A one-dimensional cluster A₃BC with contact forces

The real line holds three bosons A of mass 4, one particle B of mass 2 and one particle C of mass 1. H = Σpᵢ²/2mᵢ + Σgᵢⱼδ(xᵢ − xⱼ) over ten pairs (ħ = 1), where g(AA) = 0, g(AB) = −3, g(AC) = −2 and g(BC) = 1. Is A₃BC stable, and where is the bottom E of its spectrum?

Decimal bounds, including those on the margin of stability, are rounded outwards (lower ones down, upper ones up). Percentages come from the printed bounds.

A pair of reduced mass μ has the cusp exp(−κ|x|), with κ = −μg: κ(AA) = 0 × 2 = 0, κ(AB) = 3 × 4/3 = 4, κ(AC) = 2 × 4/5 = 8/5 and κ(BC) = −1 × 2/3 = −2/3. So AB is bound at −½ × 4 × 3 = −6 and AC is bound at −½ × 8/5 × 2 = −8/5.

Hall–Post: the internal kinetic energy is the sum of the pairs' relative ones with weights (mᵢ + mⱼ)/15, and each weight divides that pair's energy. Dropping the BC repulsion leaves E ≥ −3 × 6/(2/5) − 3 × (8/5)/(1/3) = −297/5 = −59.4000.

Barta: E is at least the least Hψ/ψ of any positive ψ. The product ψ of the ten cusps cancels every δ, and decays in each gap at the rate a = Σκ of the pairs spanning it. With vᵢ = −∂ᵢ ln ψ/mᵢ, the ten orderings up to reflection have
ordering | a | v | Hψ/ψ = −Σ½mv² | probability, rounded to sum to 1
AAABC | 28/5, 56/5, 84/5, 62/15 | −7/5, −7/5, −7/5, 19/3, 62/15 | −4531/75 | 0.0614
AAACB | 28/5, 56/5, 84/5, 34/3 | −7/5, −7/5, −7/5, 82/15, 17/3 | −4411/75 | 0.0224
AABAC | 28/5, 56/5, 98/15, 62/15 | −7/5, −7/5, 7/3, 3/5, 62/15 | −1691/75 | 0.1580
AABCA | 28/5, 56/5, 98/15, 28/5 | −7/5, −7/5, 7/3, 14/15, 7/5 | −441/25 | 0.1166
AACAB | 28/5, 56/5, 134/15, 34/3 | −7/5, −7/5, 34/15, −3/5, 17/3 | −1081/25 | 0.0421
AACBA | 28/5, 56/5, 134/15, 28/5 | −7/5, −7/5, 34/15, 5/3, 7/5 | −1283/75 | 0.0853
ABAAC | 28/5, 134/15, 98/15, 62/15 | −7/5, −5/3, 3/5, 3/5, 62/15 | −417/25 | 0.1980
ABACA | 28/5, 134/15, 98/15, 28/5 | −7/5, −5/3, 3/5, 14/15, 7/5 | −883/75 | 0.1462
ACAAB | 28/5, 98/15, 134/15, 34/3 | −7/5, −14/15, −3/5, −3/5, 17/3 | −2843/75 | 0.0722
BAAAC | 34/3, 134/15, 98/15, 62/15 | −17/3, 3/5, 3/5, 3/5, 62/15 | −3211/75 | 0.0978
The least value, in AAABC, proves E ≥ −4531/75 ≥ −60.4134. The probabilities go as 1/Πa, and averaging with their unrounded values gives E ≤ −25.8769.

The v need not be a gradient. Squaring ∂ᵢ + mᵢvᵢ proves E ≥ −max Σ½mv² whenever the separation speeds of two neighbours, before and after their exchange, add up to at least −2g: 0 for AA, 6 for AB, 4 for AC and −2 for BC. The optimum rounds to this, with v reversed and negated in mirror images.
ordering | v | Σ½mv²
AAABC | −0.98, −0.98, −0.98, 4.5, 2.78 | 29.8766
AAACB | −1, −1, −1, 4.17, 3.89 | 29.82655
AABAC | −1.78, −1.78, 1.35, 1.87, 4.12 | 29.9771
AABCA | −1.83, −1.83, 2.1, 0.69, 2.44 | 29.95085
AACAB | −1.45, −1.45, 1.44, 0.27, 4.51 | 29.9327
AACBA | −1.8, −1.8, 1.55, 0.96, 2.72 | 29.87965
ABAAC | −2.54, −1.69, 1.18, 1.18, 4.13 | 29.85735
ABACA | −2.71, −1.38, 0.69, 1.34, 2.39 | 29.8668
ACAAB | −1.96, −1.14, −0.03, −0.03, 4.64 | 29.8662
BAAAC | −4.68, 0.47, 0.47, 0.47, 3.65 | 29.88905
In BAAAC, for instance, BA has 5.15 + 0.85 = 6 with ABAAC, AA has 2 × 0 = 0 and AC has 3.18 + 0.82 = 4 with BAACA. Hence E ≥ −29.9771.

For an upper bound, let the rate in a gap depend freely on the two groups that it separates: a = 7.6 for A–A₂BC, 9.8 for B–A₃C, 3.9 for C–A₃B, 12.4 for A₂–ABC, 10.6 for AB–A₂C, 8.5 for AC–A₂B and 14.3 for BC–A₃.
ordering | probability, rounded to sum to 1 | v | Σ½mv² | contacts Σga
AAABC | 0.0956 | −1.9, −1.2, −0.475, 5.2, 3.9 | 45.20 | −42.9 + 3.9 = −39
AAACB | 0.0380 | −1.9, −1.2, −0.475, 4.5, 4.9 | 44.69 | −28.6 + 9.8 = −18.8
AABAC | 0.1608 | −1.9, −1.2, 1.95, 1.15, 3.9 | 24.15 | −37.2 − 25.5 − 7.8 = −70.5
AABCA | 0.0825 | −1.9, −1.2, 1.95, 0.9, 1.9 | 21.53 | −37.2 + 8.5 − 15.2 = −43.9
AACAB | 0.0513 | −1.9, −1.2, 1.8, 0.2, 4.9 | 35.81 | −24.8 − 21.2 − 29.4 = −75.4
AACBA | 0.0662 | −1.9, −1.2, 1.8, 1.5, 1.9 | 21.19 | −24.8 + 10.6 − 22.8 = −37
ABAAC | 0.1882 | −1.9, −1.5, 0.525, 1.15, 3.9 | 20.27 | −22.8 − 31.8 − 7.8 = −62.4
ABACA | 0.0966 | −1.9, −1.5, 0.525, 0.9, 1.9 | 17.65 | −22.8 − 31.8 − 17 − 15.2 = −86.8
ACAAB | 0.0749 | −1.9, −0.9, −0.525, 0.2, 4.9 | 32.27 | −15.2 − 17 − 29.4 = −61.6
BAAAC | 0.1459 | −4.9, −0.2, 0.525, 1.15, 3.9 | 34.89 | −29.4 − 7.8 = −37.2
The unrounded entries give E ≤ −27.9381, and sums of 3, 8 and 24 such functions, with identical particles told apart and then symmetrized, give −28.2183, −28.4605 and −28.5484 (3.9 s).

Against E ≤ −28.5484, relative gaps are 108% for Hall–Post, 112% for Barta and 4.7% for the unrounded v, whose bound is −29.8949 (30 ms). Dropping the BC repulsion lowers that to −32.248. Uncertified, the optimum's multipliers (and the trial state) give probability 0.157 (0.178) to ABAAC, 0.149 (0.162) to AABAC and 0.171 (0.145) to BAAAC, the trial state's three likeliest orderings, while ⟨δ⟩ is 2.98 (3.38) for AA, 5.12 (4.82) for AB, 2.64 (2.65) for AC and 2.13 (2.15) for BC.

The same bound on the fragments gives thresholds of at least −22.5178 for C + A₃B, at least −17.1674 for A + A₂BC, at least −15.3508 for AC + A₂B, at least −10.0001 for AB + A₂C, at least −6.8742 for B + A₃C, at least −6.7637 for A₂ + ABC and 0 for BC + A₃. So A₃BC is stable, by at least 6.0306, or about 21% of |E|.